One electron on the bare nuclei of acetylene

The 4 nuclei of C₂H₂ are fixed by this idealized Z-matrix, in bohr and degrees:
C1
C2 C1 2.25
H3 C1 2 C2 180
H4 C2 2 C1 180
One nonrelativistic electron in ℝ³ has H = −½Δ − Σ Zᵢ/rᵢ in atomic units. We enclose the deepest levels of this ion, C₂H₂¹³⁺.

Bounds are rounded outwards (lower ones down, upper ones up). Percentages come from the printed numbers.

Near a nucleus Z, the other 3 attract by Φ + U₁ + U₂ + …, where the multipole Uₗ has the angular mean square (Mₗrˡ)²/(2l+1), so M₁ is the field. Its 1s level should be near e = −Z²/2 − Φ. Distances are shown rounded, but all sums use them unrounded.
C1 and C2: Φ = 6/2.25 + 1/2 + 1/4.25 ≈ 3.402, so e ≈ −21.402. The fields at C1, 1.2 from C2, 0.25 from H3 and 0.055 from H4, combine to M₁ = 0.991; M₂ = 0.665 and M₃ = 0.175.

Cutting space into disjoint balls and their exterior, with Neumann conditions, lowers every level. For a nucleus alone in a ball of radius d, the slopes of hydrogen's regular s and p solutions at Zd give floors, in units of Z²: C (d = 0.9) has its first two levels above −0.504×36 and −0.183×36; H (d = 0.6) has no level under −2.557. In C1's ball the others attract by at most Σ Z/(distance − 0.9) ≈ 6/1.35 + 1/1.1 + 1/3.35, which rounds up to 5.7. The exterior's potential is harmonic, so it is lowest on some ball's surface. For each ball, here are that attraction, the floors under its first two levels, and the floor under the potential on its surface.
ball | others | first | second | surface
C1, C2 | 5.7 | −23.9 | −12.3 | −12.4
H3 (the worst H) | 6.2 | −8.8 | – | −7.9
So at most 2 levels lie under ρ = −12.4, set by C1's surface, and the ground energy is at least −23.9, against −98 for the united atom.

With that count, Temple's lower bound lies about σ²/(−12.4 − e) under the energy of a trial function with variance σ². A plain 1s has σ² ≈ M₁²/Z² + 9M₂²/2Z⁴ + 45M₃²/Z⁶. The factor 1 + Σ Uₗ(1/(lZ²) + r/((l+1)Z)), over l ≤ L, cancels those multipoles and gains about 9M₁²/4Z⁴ + 15M₂²/2Z⁶ + 525M₃²/8Z⁸.
C1 and C2: σ² ≈ 0.991²/36 + 0.665²/288 + 0.175²/1037 ≈ 0.029, and with every remainder bounded it is at most 0.030, costing 0.030/9.00 = 0.0033. Polarizing gains 0.0017 + 7.1×10⁻⁵ + 1.2×10⁻⁶, and leaves σ² ≤ 0.0020, 0.00013, 7.5×10⁻⁵ for L = 1, 2, 3.

Lehmann's method treats the 2 functions together: if (H−λ)(H−ρ) is negative on the span of m of them, m levels lie between λ and ρ. Terms between sites are bounded by Cauchy–Schwarz. This and Ritz's upper bounds take 0.1 s of interval arithmetic. The table has each level's enclosure without polarization, its widths before rounding as L grows, and the best enclosure.
level | near | L=0 | widths at L=1, 2, 3 | best | width/Φ
1 | C1/C2 | [−21.4092, −21.4019] | 0.004, 0.003, 0.003 | [−21.407, −21.403] | 0.1%
2 | C1/C2 | [−21.4053, −21.3982] | 0.004, 0.003, 0.003 | [−21.404, −21.400] | 0.1%

C1 and C2, 2.25 apart, have an element of H − e of at most 0.003 between their functions, which limits the widths more than σ² does. Levels 1 and 2 aren't resolved, and differ by at most 0.0070. The balls' −23.9 was 12% too low.